The head of the 3 ← 0 band of ¹³C¹⁴N

For the ²Σ⁺ state of ¹³C¹⁴N, with electron spin ignored, let ρ = r/(1.178 Å) > 0 be the scaled bond length and z = 1 − 1/ρ. At rotational quantum number J, in cm⁻¹,

H_J = 1.802(−d²/dρ² + J(J + 1)/ρ²) + V, V = 567000z² − 370000z³ − 880000z⁴ − 320000z⁵ + 10000000z⁶.

The constant B = 1.802 belongs to the reduced mass 6.7424 u. V was fitted to CCSD(T)/def2-TZVPP energies from 0.99 to 1.45 Å (rms error 10 cm⁻¹ about its unrounded minimum) and made to keep a single well outside that range; the rounded numbers define H_J.

Its eigenvalues are E(v, J), v = 0, 1, …. The R branch has lines R(J) = E(3, J + 1) − E(0, J). Find a J at which they stop rising and turn back, and prove it. All claims are about this model, not about experiment.

Bounds, including derived ones, are rounded outwards (lower ones down, upper ones up). Widths come from the rounded bounds, not all of which are printed.

An uncertified grid solution has rotational constants B₀ = 1.79400 and B₃ = 1.74523. With m = J + 1 the lines are then near 5894.93 + 3.53923m − 0.04877m², highest at J ≈ 35.3. The centrifugal term −4Dm³, with D = 1.802²/567000 = 5.73×10⁻⁶, moves this to 34.4, and the grid's own lines peak at J = 34. A proof needs opposite signs for

R(34) − R(33) = E(3, 35) − E(3, 34) − E(0, 34) + E(0, 33),
R(35) − R(34) = E(3, 36) − E(3, 35) − E(0, 35) + E(0, 34).

Upper bounds alone decide neither. Sharp lower bounds up to v = 3 need a rough one on v = 4. Sturm's theorem gives V ≥ 454000(z − 0.002)² − 9 on z < 1. This Kratzer potential has the exact levels 454000·0.998²·(1 − g/n²) − 9, with g = 454000/1.802 = 251942.286 and n = v + ½ + √(g + (J + ½)²). Hence E(4, 33) ≥ 9943 (n = 507.555202), E(4, 34) ≥ 10061 (n = 507.622785), E(4, 35) ≥ 10182 (n = 507.692345) and E(4, 36) ≥ 10306 (n = 507.763883).

At J = 35, the 4 functions ρ^(550.2 + k) exp(−542ρ), k = 0, 1, 2, 3, have Ritz values θ = 3258.131, 5231.158, 7176.058, 9093.729, rounded up. The residuals (H − θᵢ)φᵢ of the Ritz vectors have the Gram matrix

G ≈ [83.4000, −475.284, 6.79854, 46.1668; −475.284, 2787.78, −762.929, 121.266; 6.79854, −762.929, 6880.17, −1823.38; 46.1668, 121.266, −1823.38, 13139.0].

The distances to 10182 are d = 6923.87, 4950.84, 3005.94, 1088.27. Lehmann's lower bounds are the eigenvalues of the matrix form of Temple's formula,

θᵢδᵢⱼ − Gᵢⱼ/√(dᵢdⱼ) ≈ [3258.119, 0.081, −0.001, −0.017; 0.081, 5230.594, 0.198, −0.052; −0.001, 0.198, 7173.769, 1.008; −0.017, −0.052, 1.008, 9081.655],

namely E(0, 35) ≥ 3258.118, E(1, 35) ≥ 5230.594, E(2, 35) ≥ 7173.768 and E(3, 35) ≥ 9081.656.

The table's first two rows take their upper bounds from ρ^550.2 to ρ^553.2, times exp(−542ρ), and each later row adds one power at either end. Widths of enclosures are relative to 2B = 3.604, the spacing of lines near the band's origin. Bounds that are not printed are kept to 6 decimals. Lehmann's times leave out optimizing the Kratzer potential and the exponents.

lower bounds | width of E(0, 35) | width of E(3, 35) | R(34) − R(33) | R(35) − R(34) | time
Kratzer | 3430% | 18200% | [−781, 782] | [−781, 782] | 200 ms
Lehmann, 4 functions | 0.36% | 335% | [−13, 13] | [−13, 13] | 20 ms
Lehmann, 6 functions | 0.0010% | 319% | [−12, 12] | [−12, 12] | 30 ms
Lehmann, 8 functions | 2.8×10⁻⁵% | 0.23% | [0.067, 0.085] | [−0.036, −0.019] | 30 ms
Lehmann, 10 functions | 2.8×10⁻⁵% | 0.057% | [0.0741, 0.0782] | [−0.0298, −0.0254] | 40 ms
Lehmann, 12 functions | 2.8×10⁻⁵% | 0.00011% | [0.076218, 0.076229] | [−0.027553, −0.027543] | 50 ms

Both signs are first decided with 8 functions. The last row gives

J | E(0, J) | E(3, J + 1) | R(J)
33 | [3012.434249, 3012.434250] | [8970.283865, 8970.283870] | [5957.849615, 5957.849621]
34 | [3133.524120, 3133.524121] | [9091.449960, 9091.449964] | [5957.925839, 5957.925844]
35 | [3258.120100, 3258.120101] | [9216.018392, 9216.018396] | [5957.898291, 5957.898296]

So the R branch of ¹³C¹⁴N turns back at J = 34, about 63.0 cm⁻¹ above the band's origin. The rigid estimate 35.3 is 1 line too late, and the corrected one, 34.4, names the right line.

Gaps and ratios use the printed bounds unless stated. Intermediate decimals and uncertified values are each rounded from full precision.